Bound states of a network with three attractive vertices and two leads

The wires are AB, AE, AF, BC, BE, BF, CD, CF, DE of length 1. Half-infinite leads start at A and C. A continuous ψ has the energy ∫ψ′² + Σαψ(vertex)², with α = −2 at A, D and E; α = 0 at B, C and F. Count the levels λ = −κ² below the continuum, and bound them.

Bounds on λ and κ are rounded outwards (lower ones down, upper ones up), and for the supersolution κ coth κℓ is rounded down and κ/sinh κℓ up. Percentages and factors come from the printed bounds, and are rounded up.

For given vertex values, named after the vertices, the least energy is approached with ψ linear on the wires and nearly constant on the leads:

A² + 4B² + 3C² + E² + 3F² − 2AB − 2AE − 2AF − 2BC − 2BE − 2BF − 2CD − 2CF − 2DE
= (A − B − E − F)² + 3(B − C/3 − 2E/3 − 2F/3)² + (2/3)(F − 5C/2 − 7E/2)² − (3/2)(C + 2D/3 + 13E/3)² + (2/3)(D + 5E)² + 2E².

With one negative square, there is exactly one negative level.

Cutting every wire at its midpoint lowers all levels, and forcing ψ = 0 at a vertex's neighbours raises the lowest. Either way, each attractive vertex is left at the centre of a star, whose κ solves one equation.

vertex | cut star | pinned star
A | κ[1 + 3 tanh(κ/2)] = 2, κ ≤ 0.889 | unbound: Σ1/ℓ = 3 ≥ 2
D | κ[2 tanh(κ/2)] = 2, κ ≤ 1.544 | unbound: Σ1/ℓ = 2 ≥ 2
E | κ[3 tanh(κ/2)] = 2, κ ≤ 1.223 | unbound: Σ1/ℓ = 3 ≥ 2

So λ₁ ≥ −2.39. No pinned star binds, though the network does.

For given vertex values, the least energy plus κ²∫ψ² is a quadratic form. Its matrix Q has the diagonal α + κ×(leads) + Σκ coth κℓ and the off-diagonals −κ/sinh κℓ. At κ = 1.06, (κ coth κℓ, κ/sinh κℓ) is (1.349, 0.835) for ℓ = 1. Rounded down and applied to (14, 11, 12, 53, 32, 8), Q gives

A: 3.107×14 − 0.835×(11 + 32 + 8) = 0.913
B: 5.396×11 − 0.835×(14 + 12 + 32 + 8) = 4.246
C: 5.107×12 − 0.835×(11 + 53 + 8) = 1.164
D: 0.698×53 − 0.835×(12 + 32) = 0.254
E: 2.047×32 − 0.835×(14 + 11 + 53) = 0.374
F: 4.047×8 − 0.835×(14 + 11 + 12) = 1.481

Such a positive vector with no negative row (a supersolution) makes Q positive semidefinite, so λ₁ ≥ −1.1236. In general Q has one negative pivot for each level below −κ². Take the pivots from A to F.

At κ = 1.048 they are 3.07, 5.14, 4.94, 0.541, 0.180, 0.093, and at 1.047 the negative one is F's −0.065, so −1.0984 ≤ λ₁ ≤ −1.0962.

Against that upper bound, κ² of the deepest cut star overstates the binding energy by at most a factor of 2.2, and the supersolution, with κ set just above the numerical ground state's, overstates it by at most 2.5%.

With R the inverse of the zero-energy form's matrix, changing one α by −1/Rᵥᵥ makes that form singular, and a level passes through zero.

vertex | α | Rᵥᵥ | the count becomes
A | −2 | 10 | 2 for α < −21/10 ≈ −2.10
B | 0 | 3/2 | 2 for α < −2/3
C | 0 | 1/2 | 2 for α < −2
D | −2 | 14 | 2 for α < −29/14 ≈ −2.07
E | −2 | 1/2 | 2 for α < −4
F | 0 | 2 | 2 for α < −1/2